Checking a proposed bound for the XY model in a field on a star with four arms

Each site has a spin ½ with Pauli matrices X, Y, Z, and a string is a product of these. A bound on the lowest eigenvalue E₀ is claimed by adding the numbered lines. Is the proof sound, and is the claim true?
  (a) H = −3X₁X₂ − 3X₁X₃ − 3X₁X₄ − 3X₁X₅ − Y₁Y₂ − Y₁Y₃ − Y₁Y₄ − Y₁Y₅ − 5Z₁ − 2Z₂ − Z₃ − Z₄ − Z₅
    (1) −5Z₁ − Y₁Y₂ − 3X₁X₃ − 3X₁X₄ ≥ −2√11, as these anticommute
    (2) −3X₁X₂ − 2Z₂ ≥ −√13, as these anticommute
    (3) −Z₃ ≥ −1
    (4) −Y₁Y₃ − 3X₁X₅ ≥ −√10, as these anticommute
    (5) −Z₄ − Y₁Y₄ ≥ −√2, as these anticommute
    (6) −Z₅ − Y₁Y₅ ≥ −√2, as these anticommute
    Claim: E₀ ≥ −1 − 2√2 − √10 − 2√11 − √13
  (b) H = −2X₁X₂ − X₁X₃ − X₁X₄ − 2X₁X₅ − 3Y₁Y₂ + 2Y₁Y₃ + 2Y₁Y₄ − 3Y₁Y₅ − 3X₁ − 5X₂ − 3X₃ − 3X₄ − 5X₅
    (1) −3X₁ ≥ −3
    (2) −5X₂ − 3Y₁Y₂ ≥ −√34, as these anticommute
    (3) −2X₁X₂ ≥ −2
    (4) −3X₃ + 2Y₁Y₃ ≥ −√13, as these anticommute
    (5) −X₁X₃ ≥ −1
    (6) −3X₄ + 2Y₁Y₄ ≥ −3, as when one string is ±1 the rest have mean 0
    (7) −X₁X₄ ≥ −1
    (8) −5X₅ − 3Y₁Y₅ ≥ −√34, as these anticommute
    (9) −2X₁X₅ ≥ −2
    Claim: E₀ ≥ −12 − √13 − 2√34

Proved bounds are rounded outwards (lower ones down, upper ones up). Percentages come from the rounded numbers as printed.

(a) Line by line:
(1) X₁X₃ and X₁X₄ commute, and leave the cross term 2(−3X₁X₃)(−3X₁X₄) = 18X₃X₄. The square is 44 + 18X₃X₄, so the minimum is −√62, not −2√11.
(2) (−3X₁X₂ − 2Z₂)² = 13, so the minimum is −√13.
(3) (−Z₃)² = 1, so the minimum is −1.
(4) (−Y₁Y₃ − 3X₁X₅)² = 10, so the minimum is −√10.
(5) (−Z₄ − Y₁Y₄)² = 2, so the minimum is −√2.
(6) (−Z₅ − Y₁Y₅)² = 2, so the minimum is −√2.
The left sides add up to H. With line (1) corrected, the argument proves only E₀ ≥ −√62 − √13 − 1 − √10 − √2 − √2 = −1 − 2√2 − √10 − √13 − √62 ≥ −18.4703, against the claimed −1 − 2√2 − √10 − 2√11 − √13 ≈ −17.2295.

For an upper bound, take these blocks side by side (unnormalized, with Z = 1 on ↑):
  6|↑↑⟩ + 3|↑↓⟩ + 4|↓↑⟩ + 2|↓↓⟩ on sites 1 and 2, with ⟨X₁⟩ = 12/13, ⟨Y₁⟩ = ⟨Y₁Y₂⟩ = 0, ⟨Z₁⟩ = 5/13, ⟨Z₂⟩ = 3/5, ⟨X₁X₂⟩ = 48/65
  3|↑⟩ + 2|↓⟩ on site 3, with ⟨X₃⟩ = 12/13, ⟨Y₃⟩ = 0, ⟨Z₃⟩ = 5/13
  3|↑⟩ + 2|↓⟩ on site 4, with ⟨X₄⟩ = 12/13, ⟨Y₄⟩ = 0, ⟨Z₄⟩ = 5/13
  3|↑⟩ + 2|↓⟩ on site 5, with ⟨X₅⟩ = 12/13, ⟨Y₅⟩ = 0, ⟨Z₅⟩ = 5/13
A term's mean is the product of its parts' means in the blocks. This gives ⟨H⟩ = −3·(48/65) − 3·(12/13)·(12/13) − 3·(12/13)·(12/13) − 3·(12/13)·(12/13) − 5·(5/13) − 2·(3/5) − 5/13 − 5/13 − 5/13 ≤ −14.1609. That does not contradict the claim.

On any set of mutually anticommuting strings P, Σ⟨P⟩² ≤ 1, because the operator Σ⟨P⟩P has the mean Σ⟨P⟩² and squares to that same number. These inequalities can be added with weights. The weighted sets
  4 × {X₁X₂, Z₂}
  3 × {X₁X₃, Y₁Y₂, Z₁}
  2 × {X₁X₃, Z₃}
  2 × {X₁X₂, Y₁Y₃, Z₁}
  1 × {X₁X₄, Y₁Y₃, Z₁}
  2 × {X₁X₄, Z₄}
  3 × {X₁X₅, Y₁Y₄, Z₁}
  2 × {X₁X₅, Z₅}
  3 × {X₁X₄, Y₁Y₅, Z₁}
add up to 6⟨X₁X₂⟩² + 5⟨X₁X₃⟩² + 6⟨X₁X₄⟩² + 5⟨X₁X₅⟩² + 3⟨Y₁Y₂⟩² + 3⟨Y₁Y₃⟩² + 3⟨Y₁Y₄⟩² + 3⟨Y₁Y₅⟩² + 12⟨Z₁⟩² + 4⟨Z₂⟩² + 2⟨Z₃⟩² + 2⟨Z₄⟩² + 2⟨Z₅⟩² ≤ 22. By Cauchy–Schwarz, with each squared coupling divided by its coefficient in that sum,
  ⟨H⟩² ≤ 22·(9/6 + 9/5 + 9/6 + 9/5 + 1/3 + 1/3 + 1/3 + 1/3 + 25/12 + 4/4 + 1/2 + 1/2 + 1/2) = 8261/30,
so E₀ ≥ −16.5942. The claim is true, though its proof was not sound.

Hence −16.5942 ≤ E₀ ≤ −14.1609, a gap of 17% of the trial energy's depth below the spectrum's mean (at 0). Numerically (uncertified) E₀ ≈ −14.3522, so the lower bound has 92% of the slack.

(b) Line by line:
(1) (−3X₁)² = 9, so the minimum is −3.
(2) (−5X₂ − 3Y₁Y₂)² = 34, so the minimum is −√34.
(3) (−2X₁X₂)² = 4, so the minimum is −2.
(4) (−3X₃ + 2Y₁Y₃)² = 13, so the minimum is −√13.
(5) (−X₁X₃)² = 1, so the minimum is −1.
(6) (−3X₄ + 2Y₁Y₄)² = 13, so the minimum is −√13, not −3. It is reached where no one string is ±1.
(7) (−X₁X₄)² = 1, so the minimum is −1.
(8) (−5X₅ − 3Y₁Y₅)² = 34, so the minimum is −√34.
(9) (−2X₁X₅)² = 4, so the minimum is −2.
The left sides add up to H. With line (6) corrected, the argument proves only E₀ ≥ −3 − √34 − 2 − √13 − 1 − √13 − 1 − √34 − 2 = −9 − 2√13 − 2√34 ≥ −27.8731, against the claimed −12 − √13 − 2√34 ≈ −27.2675.

For an upper bound, take these blocks side by side:
  3|↑↑↑⟩ + 4|↑↑↓⟩ + 4|↑↓↑⟩ + 5|↑↓↓⟩ + 5|↓↑↑⟩ + 4|↓↑↓⟩ + 4|↓↓↑⟩ + 3|↓↓↓⟩ on sites 1, 2 and 5, with ⟨X₁⟩ = 31/33, ⟨Y₁⟩ = 0, ⟨X₂⟩ = ⟨X₅⟩ = ⟨X₁X₂⟩ = ⟨X₁X₅⟩ = 32/33, ⟨Y₁Y₂⟩ = ⟨Y₁Y₅⟩ = 8/33
  |↑⟩ + |↓⟩ on site 3, with ⟨X₃⟩ = 1, ⟨Y₃⟩ = 0
  |↑⟩ + |↓⟩ on site 4, with ⟨X₄⟩ = 1, ⟨Y₄⟩ = 0
This gives ⟨H⟩ = −2·(32/33) − 31/33 − 31/33 − 2·(32/33) − 3·(8/33) − 3·(8/33) − 3·(31/33) − 5·(32/33) − 3 − 3 − 5·(32/33) = −283/11 ≤ −25.7272. That does not contradict the claim.

The weighted sets
  2 × {Y₁Y₂, X₁}
  5 × {Y₁Y₂, X₂}
  2 × {X₁X₂, Y₁Y₃}
  1 × {Y₁Y₃, X₁}
  3 × {Y₁Y₃, X₃}
  3 × {Y₁Y₄, X₄}
  2 × {X₁X₅, Y₁Y₄}
  1 × {X₁X₃, Y₁Y₅}
  1 × {X₁X₄, Y₁Y₅}
  5 × {Y₁Y₅, X₅}
add up to 2⟨X₁X₂⟩² + ⟨X₁X₃⟩² + ⟨X₁X₄⟩² + 2⟨X₁X₅⟩² + 7⟨Y₁Y₂⟩² + 6⟨Y₁Y₃⟩² + 5⟨Y₁Y₄⟩² + 7⟨Y₁Y₅⟩² + 3⟨X₁⟩² + 5⟨X₂⟩² + 3⟨X₃⟩² + 3⟨X₄⟩² + 5⟨X₅⟩² ≤ 25. By Cauchy–Schwarz,
  ⟨H⟩² ≤ 25·(4/2 + 1 + 1 + 4/2 + 9/7 + 4/6 + 4/5 + 9/7 + 9/3 + 25/5 + 9/3 + 9/3 + 25/5) = 15245/21,
so E₀ ≥ −26.9436. The claim is true, though its proof was not sound.

Hence −26.9436 ≤ E₀ ≤ −25.7272, a gap of 4.7% of the trial energy's depth below the spectrum's mean (at 0). Numerically E₀ ≈ −26.1380, so the lower bound has 66% of the slack.